Two spinless fermions in a triple well, in one dimension

Two spinless fermions (ħ = m = 1) move in the continuum on the whole line, in the potential v(x) = −4 exp(−(x + 2)²) − 3.5 exp(−x²) − 3.5 exp(−(x − 2)²). They have the Gaussian repulsion w(r) = exp(−r²). E is the lowest level, and E′ the second level.

Bounds, including those on v, orbital energies and Onsager's cost, are rounded outwards (lower ones down, upper ones up). Gaps come from the printed numbers.

Cutting the line at ±6 with Neumann conditions can only lower E, and v ≥ −0.001 outside. With one or two particles out there, their repulsion dropped and the rest bounded as below, the energy is at least −3.167 − 0.001 = −3.168 or −2 × 0.001 = −0.002. So a lower bound for |x| < 6 holds on the whole line, up to −3.168.

Inside the cuts, orbitals 1 to 4 have energies of at least −3.1665, −2.8117, −2.3361, −1.2894. Dropping w gives E ≥ −3.1665 − 2.8117 = −5.9782.

Onsager: w is positive definite, so the two particles with countercharges 0.7, 0.6 and 0.5 at −2, 0 and 2 have energy ≥ 0, self-terms included. In place of their repulsion, v gains 0.7w(|x + 2|) + 0.6w(|x|) + 0.5w(|x − 2|), at a cost of ½(2 + 0.7² + 0.6² + 0.5²)w(0) + 0.72w(2) + 0.35w(4) ≤ 1.564. The new levels inside the cuts give E ≥ −2.596 − 2.299 − 1.564 = −6.459, worse than dropping w.

A preliminary trial state gives E ≤ −5.93. Bazley's inequality w ≥ P[P(w + c)⁻¹P]⁻¹P − c holds for any projection P and shift c > 0. If P keeps the orbital products with energy under the cutoff −5.93 + c, all others stay at or above −5.93, and a finite matrix gives the bound. For the orbitals (1,2) alone, ⟨w⟩ ≈ 0.233 − 0.178 ≈ 0.055 would become 1/3.018 − 0.3 ≈ 0.031 at c = 0.3. The cutoff −5.63 keeps one state and gives −5.947. The final trial state's main configurations in the first eight orbitals have these uncertified weights.
orbitals | energy | in that matrix's lowest state | in the final trial state
(1,2) | −3.1665 − 2.8117 = −5.9782 | 1.0000 | 0.9911
(1,3) | −3.1665 − 2.3361 = −5.5026 | left out | 0.0046
(2,3) | −2.8117 − 2.3361 = −5.1478 | left out | 0.0031
(3,4) | −2.3361 − 1.2894 = −3.6255 | left out | 0.0006
(2,4) | −2.8117 − 1.2894 = −4.1011 | left out | 0.0004
all others | – | under 0.0005 | 0.0002

Rayleigh–Ritz with walls at ±6 gives upper bounds, and gaps are relative to w's effect, 0.0468.
c | cutoff | Neumann states | lower | upper | gap | time
0.3 | −5.63 | 1 | −5.947 | −5.922 | 53% | 20 ms
1.5 | −4.43 | 4 | −5.9340 | −5.9281 | 13% | 20 ms
3 | −2.93 | 10 | −5.9320 | −5.9305 | 3.2% | 20 ms
5 | −0.93 | 28 | −5.93154 | −5.93109 | 0.96% | 30 ms
10 | 4.07 | 86 | −5.931434 | −5.931414 | 0.043% | 30 ms
So −5.931434 ≤ E ≤ −5.931414. The trial state has ⟨w⟩ ≈ 0.0390 and largest natural occupations 0.999, 0.999, 0.001, 0.001, with 0.863, 0.584 and 0.553 particles nearest to x = −2, 0 and 2.

The same method encloses the other states.
state | bound without w (inside the cuts) | main orbitals and weight | lower | upper | minus E
second level | −5.5026 | (1,3), 99% | −5.4231966 | −5.4231933 | [0.5082174, 0.5082407]
third level | −5.1478 | (2,3), 99% | −5.0596048 | −5.0596014 | [0.8718092, 0.8718326]

Other repulsions give:
w | E | E′ − E
0.1 exp(−r²) | [−5.97265, −5.97264] | [0.47872, 0.47874]
0.25 exp(−r²) | [−5.96481, −5.96480] | [0.48349, 0.48351]
0.5 exp(−r²) | [−5.95268, −5.95267] | [0.49162, 0.49164]
1.5 exp(−r²) | [−5.91347, −5.91346] | [0.52491, 0.52494]